4 to 28 fermions held together by a power-law potential

N identical fermions move in the three-dimensional continuum at zero total momentum, with H = Σpᵢ²/2m + Σv(rᵢⱼ) over all pairs and v(r) = √r. Units are ħ = m = 1. They have two spin states. Bound the bottom E of the spectrum when these hold 2 + 2, 4 + 2, 9 + 6 or 20 + 8 particles.

Bounds are rounded outwards (lower ones down, upper ones up), with each boson energy in the summary rounded up. Gaps come from the printed numbers.

Pairs. At zero total momentum H is the sum over pairs of ap² + v with a = 2/N (Hall–Post), so an even pair is above that operator's lowest even level, and an odd pair above its lowest odd one. Even pairs outnumber odd ones by at most Σ(column − row) over the Young diagram whose columns are the spin populations.
Stars. H is also half the sum, over each choice of a central particle, of the others moving independently around it in ap² + v with a = 1/(N − 1) (Lévy-Leblond). They must fill its levels by Pauli's rule. Let Fₙ be the sum of the lowest n states; labels such as 1p count the levels within a partial wave. A spin state with n particles then contributes [(N − n)Fₙ + nFₙ₋₁]/2.
Upper bounds come from determinants of oscillator orbitals, the lowest being exp(−r²/2s), filled in the order x, y, z, xx, xy, xz, yy, …. With Q quanta, their internal kinetic energy is (Q + (3/2)(N − 1))/2s, and their potential energy is a sum of Talmi integrals Iₖ, the means of v in the densities r²ᵏ exp(−r²/2s). As v is concave in r², any tangent α + λr² lies above it, and that solvable problem bounds E from the same side (envelope theory).

N = 2 + 2. At a = 1/2 the even and odd levels are at least 1.596 and 2.002. The diagram gives 0, so at least 3 of the 6 pairs are odd, and E ≥ 3 × 1.596 + 3 × 2.002 ≥ 10.79. At a = 1/3 the lowest states are at or above 1.471 (1s) and 1.846 (1p ×3), so E ≥ 2 F₂ + 2 F₁ = 2 × 3.317 + 2 × 1.471 ≥ 9.57. The determinant has Q = 2 and ⟨H⟩ = 3.25/s + (11/4)I₀ + (5/2)I₁ + (3/4)I₂. At s = 1.45, I₀, I₁, … ≈ 1.353, 1.579, 1.737, so ⟨H⟩ ≈ 2.241 + 8.971 and E ≤ 11.22. The tangent at r = 2.45 has α ≈ 1.174 and λ ≈ 0.06519, so E ≤ 6α + 6.5√(8λ) ≤ 11.74.

N = 4 + 2. At a = 1/3 the even and odd levels are at least 1.471 and 1.846. The diagram gives −5, so at least 10 of the 15 pairs are odd, and E ≥ 5 × 1.471 + 10 × 1.846 ≥ 25.81. At a = 1/5 the lowest states are at or above 1.328 (1s) and 1.667 (1p ×3), so E ≥ F₄ + 2 F₃ + 2 F₂ + F₁ = 1 × 6.329 + 2 × 4.662 + 2 × 2.995 + 1 × 1.328 ≥ 22.97. The determinant has Q = 4 and ⟨H⟩ = 5.75/s + (17/4)I₀ + (19/2)I₁ + (5/4)I₂. At s = 1.08, I₀, I₁, … ≈ 1.2572, 1.4668, 1.6134, so ⟨H⟩ ≈ 5.324 + 21.294 and E ≤ 26.62. The tangent at r = 2.19 has α ≈ 1.110 and λ ≈ 0.07714, so E ≤ 15α + 11.5√(12λ) ≤ 27.72.

N = 9 + 6. At a = 2/15 the even and odd levels are at least 1.225 and 1.537. The diagram gives −45, so at least 75 of the 105 pairs are odd, and E ≥ 30 × 1.225 + 75 × 1.537 ≥ 152.0. At a = 1/14 the lowest states are at or above 1.081 (1s), 1.357 (1p ×3), 1.504 (2s) and 1.567 (1d ×5), so E ≥ 3 F₉ + 4.5 F₈ + 4.5 F₆ + 3 F₅ = 3 × 12.924 + 4.5 × 11.357 + 4.5 × 8.223 + 3 × 6.656 ≥ 146.8. The determinant has Q = 20 and ⟨H⟩ = 20.5/s + (37/2)I₀ + (991/16)I₁ − (155/16)I₂ + (473/16)I₃ + (75/16)I₄. At s = 0.601, I₀, I₁, … ≈ 1.086, 1.267, 1.394, 1.493, 1.576, so ⟨H⟩ ≈ 34.1 + 136.6 and E ≤ 170.7. The tangent at r = 1.84 has α ≈ 1.017 and λ ≈ 0.1002, so E ≤ 105α + 41√(30λ) ≤ 177.9.

N = 20 + 8. At a = 1/14 the even and odd levels are at least 1.081 and 1.357. The diagram gives −210, so at least 294 of the 378 pairs are odd, and E ≥ 84 × 1.081 + 294 × 1.357 ≥ 489.7. At a = 1/27 the lowest states are at or above 0.948 (1s), 1.190 (1p ×3), 1.319 (2s), 1.374 (1d ×5), 1.476 (2p ×3) and 1.528 (1f ×7), so E ≥ 4 F₂₀ + 10 F₁₉ + 10 F₈ + 4 F₇ = 4 × 27.831 + 10 × 26.303 + 10 × 9.959 + 4 × 8.585 ≥ 508.2. The determinant has Q = 56 and ⟨H⟩ = 48.25/s + (2615/64)I₀ + (14505/64)I₁ − (5285/32)I₂ + (10921/32)I₃ − (12285/64)I₄ + (8085/64)I₅. At s = 0.411, I₀, I₁, … ≈ 0.9874567, 1.152033, 1.267236, 1.357753, 1.433184, 1.498328, so ⟨H⟩ ≈ 117.397 + 469.705 and E ≤ 587.2. The tangent at r = 1.68 has α ≈ 0.9721 and λ ≈ 0.1148, so E ≤ 378α + 96.5√(56λ) ≤ 612.2.

Summary. The first bound puts every pair in the even level. The gap is between the best lower bound and the upper one, relative to the trial state's kinetic energy.
N | no Pauli rule | parity | stars | upper bound | gap
2 + 2 | 9.57 | 10.79 | 9.57 | 11.22 | 19% (parity)
4 + 2 | 22.06 | 25.81 | 22.97 | 26.62 | 15% (parity)
9 + 6 | 128.6 | 152.0 | 146.8 | 170.7 | 55% (parity)
20 + 8 | 408.6 | 489.7 | 508.2 | 587.2 | 67% (stars)
Subtracting the energy of a Gaussian state of as many bosons proves that antisymmetry costs at least 10.79 − 9.62 = 1.17 for N = 4, 25.81 − 22.18 = 3.63 for N = 6, 152.0 − 129.3 = 22.7 for N = 15 and 508.2 − 410.7 = 97.5 for N = 28.